A donor in a prolate valley and a magnetic field

The masses along x, y and z are 1, 1 and 2. In effective atomic units H = ½(p_x + A_x)² + ½(p_y + A_y)² + 0.25p_z² − 1/r, with A = ½(−y, x, 0) for a field B = 1. Enclose E, the lowest level with L_z = m = −1 and odd parity under z → −z, in the 3D continuum.

Bounds are rounded outwards (lower ones down, upper ones up). Gaps and percentages come from the printed numbers.

Without the attraction the spectrum starts at E₀ = 0.5, the lowest Landau level.

Lowering every inverse mass to 0.5 and dropping the harmonic term leaves a Coulomb level with n = 3, so E ≥ −1/(2·0.5·3²) − 0.5 ≥ −0.6112. The kinetic energy contains 0.25(p_x² + p_y² + p_z²) and 0.25(p_x² + p_y²). Each can take part of the charge, as a Coulomb problem in 3 and 2 dimensions with n ≥ 3 and 3/2. Shares in the ratio 4.5 : 1.125 give E ≥ −1/11.25 − 0.5 ≥ −0.5889. From above, the trial function r² e^(−λr) with nℓ = 3d has ⟨H⟩ = (11/28)λ² − (1/3)λ − 0.5 + 1/λ², and λ = 1.4 gives E ≤ 0.3136.

To prove E ≥ ε, show that H − ε has no negative eigenvalue. For a share t of the kinetic energy, write H − ε = [t(p² + λ²)/2 − 1/r] + W. The bracket is diagonal in the Sturmians, which are Coulomb functions with the common exponent λ and ⟨1/r⟩ = 1. Its entries are tλn − 1, with n = radial nodes + ℓ + 1, so only the first few are negative. W is a sum of squares ‖Xψ‖². Projecting each Xψ on a few Sturmians can only lower it, and leaves a finite matrix (Bazley–Fox).

Take t = 0.5, λ = 0.32 and ε = −0.0257, so that W = 0.25|p_x − ip_y − ½i(x − iy)|² + 0.0625(x² + y²) + 0.0001 in this sector, where |X|² means X†X. Drop the last term, which is positive. Let c₁ to c₈ be ψ's coefficients on (nℓ) = 3d, 4d, 5d, 5g, 6d, 6g, 7d, 7g. The bracket is nonnegative on all others, and on these it gives
  −0.52c₁² − 0.36c₂² − 0.2c₃² − 0.2c₄² − 0.04c₅² − 0.04c₆² + 0.12c₇² + 0.12c₈².
Projected on n ≤ 5, the term in |p_x − ip_y − ½i(x − iy)|² adds
  41.22(c₁ − 1.313c₂ + 0.7387c₃ − 0.7411c₄ − 0.1639c₅ + 0.2405c₆ + 0.005065c₇ − 0.006261c₈)²
  + 60.20(c₂ − 1.699c₃ + 0.3695c₄ + 1.062c₅ − 0.8201c₆ − 0.2330c₇ + 0.2880c₈)².
The term in x² + y² adds
  45.78(c₁ − (√6/2)c₂ + (√21/7)c₃ − (5√14/28)c₄ − (√14/28)c₅ + (√35/28)c₆)²
  + 68.66(c₂ − (3√14/7)c₃ + (5√21/63)c₄ + (3√21/14)c₅ − 0.7476c₆ − (√21/21)c₇ + 0.2697c₈)²
  + 29.75(c₃ − (31√6/52)c₅ + (3√6/13)c₇)²
  + 34.44(c₄ − (7√10/26)c₆ + (2√55/65)c₈)²
  + 6.932(c₅ − (2/3)c₇)²
  + 22.19(c₆ − (√22/11)c₈)².
The sum has the diagonal 86.5, 268, 422, 94.6, 206, 130, 19.2, 15.9. Eliminating c₈ down to c₁ gives the pivots 15.9, 15.1, 7.38, 13.9, 5.74, 7.86, 4.65, 0.699. With no negative pivots, E ≥ −0.0257.

Now every square is projected on n ≤ N + 1 and ℓ ≤ max ℓ + 1. The upper bound is Rayleigh–Ritz's on n ≤ N, with its own λ, and both are checked in interval arithmetic.
N | max ℓ | functions | λ | t | lower | upper | gap/binding | seconds, given λ
3 | 2 | 1 | 1.5 | 0.14 | 0.202 | 0.314 | 0.41 | 0.05
4 | 3 | 2 | 1.8 | 0.11 | 0.210 | 0.272 | 0.22 | 0.05
5 | 4 | 4 | 1.6 | 0.12 | 0.2212 | 0.240 | 0.068 | 0.05
7 | 6 | 9 | 1.6 | 0.12 | 0.22389 | 0.2271 | 0.012 | 0.05
9 | 8 | 16 | 2 | 0.091 | 0.224233 | 0.22506 | 0.0030 | 0.05
12 | 11 | 30 | 2 | 0.091 | 0.224314 | 0.224415 | 3.7e-4 | 0.06
16 | 15 | 56 | 2 | 0.091 | 0.22432356 | 0.2243279 | 1.6e-5 | 0.06
22 | 19 | 108 | 2.5 | 0.066 | 0.22432391 | 0.22432411 | 7.3e-7 | 0.08
The binding energy obeys 0.27567589 ≤ E₀ − E ≤ 0.27567609, and relative gaps use its lower end. The earlier lower bounds fall short of the best upper one by 303% (heaviest mass), 295% (split charge) and 91% (the worked projection).

At N = 16 and ε = 0.22432356, W = 0.4545|p_x − ip_y − ½i(x − iy)|² + 0.011375(x² + y²) + 0.2045p_z² + 0.00267644. Without the term in |p_x − ip_y − ½i(x − iy)|², the bound is 0.173; without x² + y², the bound is 0.181; without p_z², the bound is 0.06.

Keeping only the lowest angular momenta, at N = 16 and the same λ, with t searched afresh:
max ℓ | its weight in ψ at N = 22 (uncertified) | lower | upper
2 | 0.89485 | 0.213 | 0.259
4 | 0.09109 | 0.2224 | 0.2317
6 | 0.01206 | 0.22402 | 0.2260
8 | 0.00169 | 0.224272 | 0.22468
10 | 2.5e-4 | 0.2243147 | 0.224401

The best Ritz function's moments (uncertified), with the first trial's in brackets, are ⟨1/r⟩ ≈ 0.383 (0.467), ⟨x² + y²⟩ ≈ 3.66 (4.08), ⟨z²⟩ ≈ 5.95 (3.06), ⟨p_x² + p_y²⟩ ≈ 1.10 (1.12) and ⟨p_z²⟩ ≈ 0.405 (0.840).

Other levels, bounded the same way:
sector | level | lower | upper | level − E ≥ | ≤
m = 0, even in z | 1 | −0.47865 | −0.47858 | −0.70298 | −0.70290
m = 0, odd in z | 1 | 0.12707 | 0.12708 | −0.09726 | −0.09724
m = −1, even in z | 1 | −0.00431 | −0.00429 | −0.22864 | −0.22861

The sector's lowest level of H + gp_z² is concave in g, and its slope is the mean ⟨p_z²⟩. So the chords between lower bounds at ±g and E ≤ 0.22432411 enclose that mean.
g | lower at g | lower at −g | mean ≥ | ≤
0.07 | 0.24924754 | 0.19115251 | 0.35 | 0.48
0.007 | 0.22711778 | 0.22145033 | 0.399 | 0.411
0.0008 | 0.22464716 | 0.22399961 | 0.4038 | 0.4057